Density inequalities against level counting for Am

In atomic units and in the continuum, 95 electrons around a fixed charge 95 have H = Σ (pᵢ²/2 − 95/rᵢ) + Σ 1/rᵢⱼ, with 4465 pairs. Bound the lowest energy E.

Final and intermediate bounds are rounded outwards (lower ones down, upper ones up) unless marked ≈, with the constant K rounded down. Gaps come from the printed bounds.

1. No repulsion. The kinetic energy at density ρ is at least K∫ρ^(5/3) (Lieb–Thirring), with K = 2.23 (Frank, Hundertmark, Jex and Nam), and Kρ^(5/3) − Wρ ≥ −cW₊^(5/2) with c = 0.4(0.6/K)^(3/2). Here c ≤ 0.0559. Write 95/r = W + 95/0.45, so that W > 0 only for r < 0.45 and ∫W₊^(5/2) = (5π²/4)·95^(5/2)·√0.45 ≤ 728000. Then E ≥ −0.0559·728000 − 95·95/0.45 ≥ −60760.

2. Screening. By Lieb and Oxford, Σ 1/rᵢⱼ averages at least the Hartree energy D less 1.68∫ρ^(4/3). Since 1.68ρ^(4/3) ≤ 0.06ρ^(5/3) + 0.84²ρ/0.06, that costs 0.84²·95/0.06 ≤ 1118 and leaves K = 2.17, with c ≤ 0.0582. By convexity D ≥ ∫ρu/r − ½∫u′²dr for any u(r) with u(0) = 0.
Take u = 95 − 95(1 − x)² for x = r/0.4 below 1, and u = 95 beyond. Then (95 − u)/r = W, with W = 95(1 − x)²/r inside and W = 0 outside.
½∫u′²dr = (95²·4/3)/0.8 ≤ 15050 and ∫W₊^(5/2) = 4π·(512/693)·95^(5/2)·√0.4 ≤ 516600, so
E ≥ −0.0582·516600 − 15050 − 1118 ≥ −46240.
With u = 95 − 95/(1 + 3.9r)² the potential left over has rW = 95/(1 + 3.9r)².
½∫u′²dr = 2·95²·3.9/5 ≤ 14080 and ∫W₊^(5/2) = (35π²/32)·95^(5/2)/√3.9 ≤ 480900, so
E ≥ −0.0582·480900 − 14080 − 1118 ≥ −43190.

3. Counting levels instead. Without repulsion the electrons fill the shells −9025/(2n²) as 2, 8, 18, 32, 35, and E ≥ −(9025/2)·(2 + 8/4 + 18/9 + 32/16 + 35/25) = −84835/2 ≥ −42420.

4. A trial state. For this bound, take the filling 1s² 2p⁶ 2s² 3d¹⁰ 3s² 3p⁶ 4f¹⁴ 4s² 4p⁶ 4d¹⁰ 5g¹⁸ 5s² 5p⁶ 5d⁹, which needn't be the atom's own. Average over determinants and drop exchange. By Newton's theorem each pair repels by at most ⟨1/r⟩ of its later member, so each subshell sees a point charge Z* and can be hydrogenic. Within a nodeless one there is a further factor 1 − C(4n, 2n)/16ⁿ, at most 5/8 for 1s, 0.73 for 2p, 0.78 for 3d, 0.81 for 4f and 0.83 for 5g. Some combination of hydrogenic 3d, 4d and 5d is orthogonal to the 3d and 4d already chosen, and serves as 5d with energy at most −Z*²/50; likewise for 2s, 3s, 3p, 4s, 4p, 4d, 5s and 5p.
1s²: Z* = 95 − 5/16 = 94.6875, energy −2·94.6875²/2 ≤ −8965
2p⁶: Z* = 95 − 2 − 2.5·0.73 = 91.175, energy −6·91.175²/8 ≤ −6234
2s²: Z* = 95 − 8 − 0.5 = 86.5, energy −2·86.5²/8 ≤ −1870
3d¹⁰: Z* = 95 − 10 − 4.5·0.78 = 81.49, energy −10·81.49²/18 ≤ −3689
3s²: Z* = 95 − 20 − 0.5 = 74.5, energy −2·74.5²/18 ≤ −616
3p⁶: Z* = 95 − 22 − 2.5 = 70.5, energy −6·70.5²/18 ≤ −1656
4f¹⁴: Z* = 95 − 28 − 6.5·0.81 = 61.735, energy −14·61.735²/32 ≤ −1667
4s²: Z* = 95 − 42 − 0.5 = 52.5, energy −2·52.5²/32 ≤ −172
4p⁶: Z* = 95 − 44 − 2.5 = 48.5, energy −6·48.5²/32 ≤ −441
4d¹⁰: Z* = 95 − 50 − 4.5 = 40.5, energy −10·40.5²/32 ≤ −512
5g¹⁸: Z* = 95 − 60 − 8.5·0.83 = 27.945, energy −18·27.945²/50 ≤ −281
5s²: Z* = 95 − 78 − 0.5 = 16.5, energy −2·16.5²/50 ≤ −10
5p⁶: Z* = 95 − 80 − 2.5 = 12.5, energy −6·12.5²/50 ≤ −18
5d⁹: Z* = 95 − 86 − 4 = 5, energy −9·5²/50 = −4.5
The sum is −26135.5, and rounding up, E ≤ −26130.

Result: −42420 ≤ E ≤ −26130. Relative to the trial state's total binding, 26130, the gaps are 133% (Lieb–Thirring), 77.0% (quadratic screening), 65.3% (algebraic screening) and 62.3% (bare shells). A numerical mean field gives −27700 (uncertified), 14720 above the lower bound and 1570 below the upper. Steps 1 and 3 bound the same operator, and step 1 is 18340 lower. With its radius retuned it scales as 1/K, so the semiclassical K = 2.871 would give −60760·2.23/2.871 ≈ −47200. Screening wins back 17570, which is less than that loss of 18340.

Second case. Density inequalities against level counting for Cf³⁺. 95 electrons around a fixed charge 98 have H = Σ (pᵢ²/2 − 98/rᵢ) + Σ 1/rᵢⱼ, with 4465 pairs.

1. No repulsion. Here c ≤ 0.0559. Write 98/r = W + 98/0.43, so that W > 0 only for r < 0.43 and ∫W₊^(5/2) = (5π²/4)·98^(5/2)·√0.43 ≤ 769200. Then E ≥ −0.0559·769200 − 95·98/0.43 ≥ −64650.

2. Screening. By Lieb and Oxford, Σ 1/rᵢⱼ averages at least the Hartree energy D less 1.68∫ρ^(4/3). Since 1.68ρ^(4/3) ≤ 0.05ρ^(5/3) + 0.84²ρ/0.05, that costs 0.84²·95/0.05 ≤ 1341 and leaves K = 2.18, with c ≤ 0.0578. By convexity D ≥ ∫ρu/r − ½∫u′²dr for any u(r) with u(0) = 0.
Take u = 98 − 3x − 98(1 − x)² for x = r/0.4 below 1, and u = 95 beyond. Then (98 − u)/r = W + 3/0.4, with W = 98(1 − x)²/r inside and W ≤ 0 outside.
½∫u′²dr = (98²·4/3 − 2·3·98 + 3²)/0.8 ≤ 15290 and ∫W₊^(5/2) = 4π·(512/693)·98^(5/2)·√0.4 ≤ 558300, so
E ≥ −0.0578·558300 − 15290 − 95·3/0.4 − 1341 ≥ −49620.
Take u = 98 − 3x − 98(1 − x)⁴ for x = r/0.7 below 1, and u = 95 beyond. Then (98 − u)/r = W + 3/0.7, with W = 98(1 − x)⁴/r inside and W ≤ 0 outside.
½∫u′²dr = (98²·16/7 − 2·3·98 + 3²)/1.4 ≤ 15270 and ∫W₊^(5/2) = 4π·(524288/969969)·98^(5/2)·√0.7 ≤ 540400, so
E ≥ −0.0578·540400 − 15270 − 95·3/0.7 − 1341 ≥ −48260.

3. Counting levels instead. Without repulsion the electrons fill the shells −4802/n² as 2, 8, 18, 32, 35, and E ≥ −4802·(2 + 8/4 + 18/9 + 32/16 + 35/25) ≥ −45140.

4. A trial state.
1s²: Z* = 98 − 5/16 = 97.6875, energy −2·97.6875²/2 ≤ −9542
2p⁶: Z* = 98 − 2 − 2.5·0.73 = 94.175, energy −6·94.175²/8 ≤ −6651
2s²: Z* = 98 − 8 − 0.5 = 89.5, energy −2·89.5²/8 ≤ −2002
3d¹⁰: Z* = 98 − 10 − 4.5·0.78 = 84.49, energy −10·84.49²/18 ≤ −3965
3s²: Z* = 98 − 20 − 0.5 = 77.5, energy −2·77.5²/18 ≤ −667
3p⁶: Z* = 98 − 22 − 2.5 = 73.5, energy −6·73.5²/18 ≤ −1800
4f¹⁴: Z* = 98 − 28 − 6.5·0.81 = 64.735, energy −14·64.735²/32 ≤ −1833
4s²: Z* = 98 − 42 − 0.5 = 55.5, energy −2·55.5²/32 ≤ −192
4p⁶: Z* = 98 − 44 − 2.5 = 51.5, energy −6·51.5²/32 ≤ −497
4d¹⁰: Z* = 98 − 50 − 4.5 = 43.5, energy −10·43.5²/32 ≤ −591
5g¹⁸: Z* = 98 − 60 − 8.5·0.83 = 30.945, energy −18·30.945²/50 ≤ −344
5s²: Z* = 98 − 78 − 0.5 = 19.5, energy −2·19.5²/50 ≤ −15
5p⁶: Z* = 98 − 80 − 2.5 = 15.5, energy −6·15.5²/50 ≤ −28
5d⁹: Z* = 98 − 86 − 4 = 8, energy −9·8²/50 ≤ −11
The sum is −28138, and rounding up, E ≤ −28130.

Result: −45140 ≤ E ≤ −28130. Relative to the trial state's total binding, 28130, the gaps are 130% (Lieb–Thirring), 76.4% (quadratic screening), 71.6% (quartic screening) and 60.5% (bare shells). A numerical mean field gives −29820 (uncertified). Steps 1 and 3 bound the same operator, and step 1 is 19510 lower. With its radius retuned it scales as 1/K, so the semiclassical K = 2.871 would give −64650·2.23/2.871 ≈ −50200. Screening wins back 16390, which is less than that loss of 19510.